Casimir bounds for Fe₁₅ as a centred cube with capped faces and no cube edges

Sites 1…8 are Fe²⁺ (s = 2); sites 9…15 are Fe³⁺ (s = 5/2). H = Σ J Sᵢ·Sⱼ over 32 bonds (model values, cm⁻¹):
J = 6 on 1–9, 1–11, 1–13, 1–15, 2–10, 2–11, 2–13, 2–15, 3–9, 3–12, 3–13, 3–15, 4–10, 4–12, 4–13, 4–15, 5–9, 5–11, 5–14, 5–15, 6–10, 6–11, 6–14, 6–15, 7–9, 7–12, 7–14, 7–15, 8–10, 8–12, 8–14, 8–15
Bound E₀, the lowest of its 1.1×10¹¹ energies, by splitting H into solvable pieces.

Bounds are rounded outwards (lower ones down, upper ones up). Gaps, the slack and its shares come from the printed numbers.

If H is a sum of pieces, E₀ is at least the sum of their lowest eigenvalues. S(A) sums the spins on the sites A, so S(A)² = Σ s(s+1) + 2Σ Sᵢ·Sⱼ. Two such spins of sizes a and b, coupled to c (written a ⊗ b → c), have S(A)·S(B) = [c(c+1) − a(a+1) − b(b+1)]/2. Images are under the 48 symmetries generated by (3 5)(4 6)(11 13)(12 14), (2 3)(6 7)(9 11)(10 12) and (1 2)(3 4)(5 6)(7 8)(9 10).

Minimizing each bond, E₀ ≥ −32×6×2×(5/2 + 1) = −1344. That would need S₁₅·S(1…8) = −8×7 = −56, below its minimum −42.5.

A star is a site with some of its neighbours. A linear program shares the couplings among stars:
  6 S₁·S(9,11,13,15) ≥ −6×2×(10 + 1) = −132 [8 images]
So E₀ ≥ −8×132 = −1056. Bicliques such as S(9,15)·S(1,3,5,7) gain nothing.

Any state's mean energy bounds E₀ from above. A collinear state with 9…15 down satisfies every bond and gives −32×30 = −960. In a coupled state Sᵢ acts as gᵢS(A) (projection theorem), with g = 1 at first. Joining A to B adds the energy K times the product S(A)·S(B), where K = Σ J gᵢgⱼ over the bonds between them:
  Align S(1,2,3,4) to 8: g = 1/4.
  Align S(5,6,7,8) to 8: g = 1/4.
  Align S(9,10,11,12,14,15) to 15: g = 1/6.
  S(5,6,7,8) with S(9,10,11,12,14,15), 8 ⊗ 15 → 7: product (56 − 72 − 240)/2 = −128, K = 16×6×(1/6)×(1/4) = 4, energy −512; g scales by (72 − 128)/56 = −1 and 2.
  S(5…12,14,15) with S₁₃, 7 ⊗ 5/2 → 19/2: product (99.75 − 56 − 8.75)/2 = 17.5, K = 0, energy 0; g scales by (56 + 17.5)/99.75 = 14/19 and 5/19.
  S(1,2,3,4) with S(5…15), 8 ⊗ 19/2 → 3/2: product (3.75 − 72 − 99.75)/2 = −84, K = 12×6×(14/57)×(1/4) + 4×6×(1/4)×(5/19) = 6, energy −504.
So E₀ ≤ −512 − 504 = −1016, with S = 3/2.

method | certified E₀ | relative gap to −1037.21
32 bonds | ≥ −1344.0 | 30%
+ 401 stars | ≥ −1056.0 | 1.8%
+ 90 bicliques | ≥ −1056.0 | 1.8%
+ mixtures of S(A)², S(B)², S(A)·S(B) on pairs, ≤ 6 connected sites, stars or bicliques (0.2 s) | ≥ −1056.0 | 1.8%
SDP, ⟨O†O⟩ ≥ 0 for O linear in the spins (9 moments, <0.1 s) | ≥ −1391.2 | 34%
SDP, O quadratic (201 moments, 0.4 s) | ≥ −1038.10 | 0.086%
collinear | ≤ −960.0 | 7.4%
coupled | ≤ −1016.0 | 2.0%
matrix-product state (80 multiplets kept, S = 3/2, 8 s) | ≤ −1037.21 | 0

Uncertified ⟨Sᵢ·Sⱼ⟩, averaged over images, in the matrix-product state (coupled state in brackets): −5.46 (−5.31) on 1–9, −5.23 (−5.25) on 1–15. The last split's slack, −1037.21 + 1056 = 18.79, divides among its pieces by how far their means in that state (from unrounded correlations) exceed their minima:
piece | mean | minimum | share with images
6 S₁·S(9,11,13,15) | −129.65 | −132 | 100%